How strongly is ¹³⁸Ba²⁺–⁴⁰Ar bound?

Let ρ = r/(3.2 Å) > 0 be the scaled separation in ¹³⁸Ba²⁺–⁴⁰Ar, and u = 1/ρ. At rotational quantum number J, in cm⁻¹,

H = −B d²/dρ² + BJ(J + 1)u² + V, B = 0.05314, V = −4710u⁴ + 10850u⁶ − 42200u⁸ + 56300u¹⁰ − 29240u¹² + 5500u¹⁴.

B belongs to the reduced mass 30.98 daltons. V was fitted to counterpoise-corrected CCSD(T) energies in a diffuse triple-zeta basis from 2.6 to 7.1 Å (rms error 0.1% of the depth), so its coefficients are not the true long-range constants. The rounded numbers define H, whose continuum starts at 0.

Bound the lowest energy E at J = 0, and find the highest J at which H has a negative eigenvalue. All claims are about this model, not about experiment.

Bounds, including the tabulated min U and any figure marked "at least" or "at most", are rounded outwards (lower ones down, upper ones up). The percentages below come from the printed numbers.

V is lowest at u = 1.0181 (r = 3.143 Å), so E ≥ −3520.54. The harmonic quantum there is 122.6. For any W(u), H = B(−d/dρ + W)(d/dρ + W) + U at J = 0, with U = V − 0.05314(W² + u² dW/du), so E ≥ min U. The wall 5500u¹⁴ keeps U bounded below only if W has degree at most 7, with a top coefficient of at most 322 in size. With a constant and one power, the bounds and their slack (the distance to the best upper bound below, −3459.5475) are:

W | min U | slack/zero-point energy (61.0)
256 − 250u | −3507 | 78%
256 − 250u² | −3494 | 56%
255 − 243u³ | −3480 | 34%
255.36 − 239.7u⁴ | −3465.2 | 9.3%
176 − 161.7u⁵ | −3474 | 24%
122 − 110u⁶ | −3482 | 37%
84 − 74u⁷ | −3490 | 50%

The best of these has U ≈ −3465.192 + 1795.377u⁴ + 50.951u⁵ + 10850.000u⁶ − 45253.217u⁸ + 56300.000u¹⁰ − 29240.000u¹² + 5500.000u¹⁴, with minima −3465.19 at u = 0, −3465.10 at u = 1.02 and −3460.16 at u = 1.3. Each row below adds the power for which the search found the highest bound (the time is for its last solution alone):

added | W | min U | slack | time
u | 255.24 + 0.7u − 240u⁴ | −3465.1 | 9.1% | 300 ms
u⁵ | −47.6523 + 581.31414u − 938.32139u⁴ + 422.00139u⁵ | −3459.5486 | 0.0018% | 300 ms

From above, ρ^1109 exp(−1126.1ρ) has ⟨uⁿ⟩ = 2252.2ⁿ(2218 − n)!/2218!. Its kinetic energy is 30.3955 and ⟨V⟩ = −5020.8587 + 11974.0677 − 48301.9281 + 66955.5111 − 36196.6025 + 7099.9115, so E ≤ −3459.503. With the same exponential, Ritz's method gives −3459.5474 with ρ^1108 to ρ^1111 and −3459.5475 with ρ^1106 to ρ^1115. The dissociation energy of ¹³⁸Ba²⁺–⁴⁰Ar thus lies in [3459.5475, 3459.5486] cm⁻¹, at least 98.2% of the well's depth. The harmonic level, min V plus half the quantum or −3459.24, is too high by at least 0.30.

Rotation unbinds the pair once 0.05314J(J + 1) + U/u² ≥ 0 everywhere. With W = 0, V/u² ≥ −3618.874, which rules out J ≥ 261. With W = −161.4715u + 1674.33913u² − 2888.03778u³ + 2998.26402u⁴ − 2551.30733u⁵ + 911.5895u⁶ − 32.36844u⁷,

U/u² ≈ −1376.9410 + 28555.7049u − 202785.0453u² + 564739.2203u³ − 1009021.0671u⁴ + 1389644.4160u⁵ − 1465766.2681u⁶ + 1098551.9153u⁷ − 590015.4437u⁸ + 257494.5572u⁹ − 82175.8942u¹⁰ + 3135.9753u¹¹ + 5444.3244u¹² ≥ −3574.5786,

and 0.05314·259·260 = 3578.4476 rules out J ≥ 259. At J = 258, 60 powers of ρ give an energy of at most −21.1. So the last bound rotational level of ¹³⁸Ba²⁺–⁴⁰Ar has J = 258.

Gaps and ratios use the printed bounds unless stated. Intermediate decimals and uncertified values are each rounded from full precision, but the harmonic level uses the printed min V and quantum. The final lower bound is that of the W with 4 adjustable terms.